Energy bounds for the spin-1 XX–Heisenberg chain with correlated random bonds

An infinite chain has spins Sₙ of length 1 (ħ = 1). A bond of type A adds 0.75 (SˣₙSˣₙ₊₁ + SʸₙSʸₙ₊₁) to H, and one of type B adds Sₙ·Sₙ₊₁. The letters form a Markov chain: A follows A with probability 1/2, and follows B with probability 3/4. Bound the ground-state energy per site, e.

Bounds are rounded outwards (lower ones down, upper ones up). Gaps and percentages come from the printed numbers.

A and B have frequencies 3/5 and 2/5. Share each term equally among the windows of three spins that hold it. H is the sum of the windows' operators, so e is at least the mean of their lowest levels.

bonds | frequency | operator | lowest level
AA | 3/10 | 0.375 (Sˣ₁Sˣ₂ + Sʸ₁Sʸ₂) + 0.375 (Sˣ₂Sˣ₃ + Sʸ₂Sʸ₃) | −3√6/8 ≈ −0.9186
AB | 3/10 | 0.375 (Sˣ₁Sˣ₂ + Sʸ₁Sʸ₂) + 0.5 S₂·S₃ | −1.2536
BA | 3/10 | 0.5 S₁·S₂ + 0.375 (Sˣ₂Sˣ₃ + Sʸ₂Sʸ₃) | −1.2536
BB | 1/10 | 0.5 S₁·S₂ + 0.5 S₂·S₃ | −1.5

So e ≥ −1.1778.

On four spins equal shares give −1.1598. Shares may depend on the word, if they still add up along the chain. These optimized and rounded ones do better:

bonds | frequency | operator | lowest level
AAA | 3/20 | 0.1 (Sˣ₁Sˣ₂ + Sʸ₁Sʸ₂) + 0.5 (Sˣ₂Sˣ₃ + Sʸ₂Sʸ₃) + 0.15 (Sˣ₃Sˣ₄ + Sʸ₃Sʸ₄) | −0.8946
AAB | 3/20 | 0.1 (Sˣ₁Sˣ₂ + Sʸ₁Sʸ₂) + 0.4 (Sˣ₂Sˣ₃ + Sʸ₂Sʸ₃) + 0.3 S₃·S₄ | −1.0334
ABA | 9/40 | 0.2 (Sˣ₁Sˣ₂ + Sʸ₁Sʸ₂) + 0.4 S₂·S₃ + 0.15 (Sˣ₃Sˣ₄ + Sʸ₃Sʸ₄) | −1.0192
ABB | 3/40 | 0.2 (Sˣ₁Sˣ₂ + Sʸ₁Sʸ₂) + 0.4 S₂·S₃ + 0.3 S₃·S₄ | −1.2677
BAA | 3/20 | 0.3 S₁·S₂ + 0.5 (Sˣ₂Sˣ₃ + Sʸ₂Sʸ₃) + 0.15 (Sˣ₃Sˣ₄ + Sʸ₃Sʸ₄) | −1.2016
BAB | 3/20 | 0.3 S₁·S₂ + 0.4 (Sˣ₂Sˣ₃ + Sʸ₂Sʸ₃) + 0.3 S₃·S₄ | −1.3981
BBA | 3/40 | 0.3 S₁·S₂ + 0.4 S₂·S₃ + 0.15 (Sˣ₃Sˣ₄ + Sʸ₃Sʸ₄) | −1.2121
BBB | 1/40 | 0.3 S₁·S₂ + 0.4 S₂·S₃ + 0.3 S₃·S₄ | −1.5170

So e ≥ −1.1324.

From above, cut the chain into blocks in symmetrized ground states, so that cut bonds average to zero. For example, open blocks have ground energies −1.061 for A, −2.000 for B, −2.681 for AAA, −3.413 for AAB, −3.213 for ABA, −3.859 for ABB, −4.234 for BAB and −4.646 for BBB. Cuts chosen from left to right, each after seeing the bonds of the longest allowed block and the next bond, give e ≤ −0.767 for blocks of up to 2 spins, −0.917 for 4, −0.968 for 6 and −0.993 for 8.

In the optimized lower bounds below, each window may pass to the next any operator on their common spins, which can beat the shares printed above. A gap is the distance to −0.993, as a fraction of |e| ≈ 0.993.

spins | words | equal shares | gap | optimized | gap | time
3 | 4 | −1.1778 | 19% | −1.152 | 16% | 0.3 s
4 | 8 | −1.1598 | 17% | −1.124 | 13% | 2 s

Hence −1.124 ≤ e ≤ −0.993. The lower bound comes from the optimized windows of four spins in this table, by a separate certificate that is not printed. As an uncertified estimate, a matrix-product state on a typical sample of 1500 bonds has −1.063 per site, which suggests that roughly 53% of this gap is the upper bound's.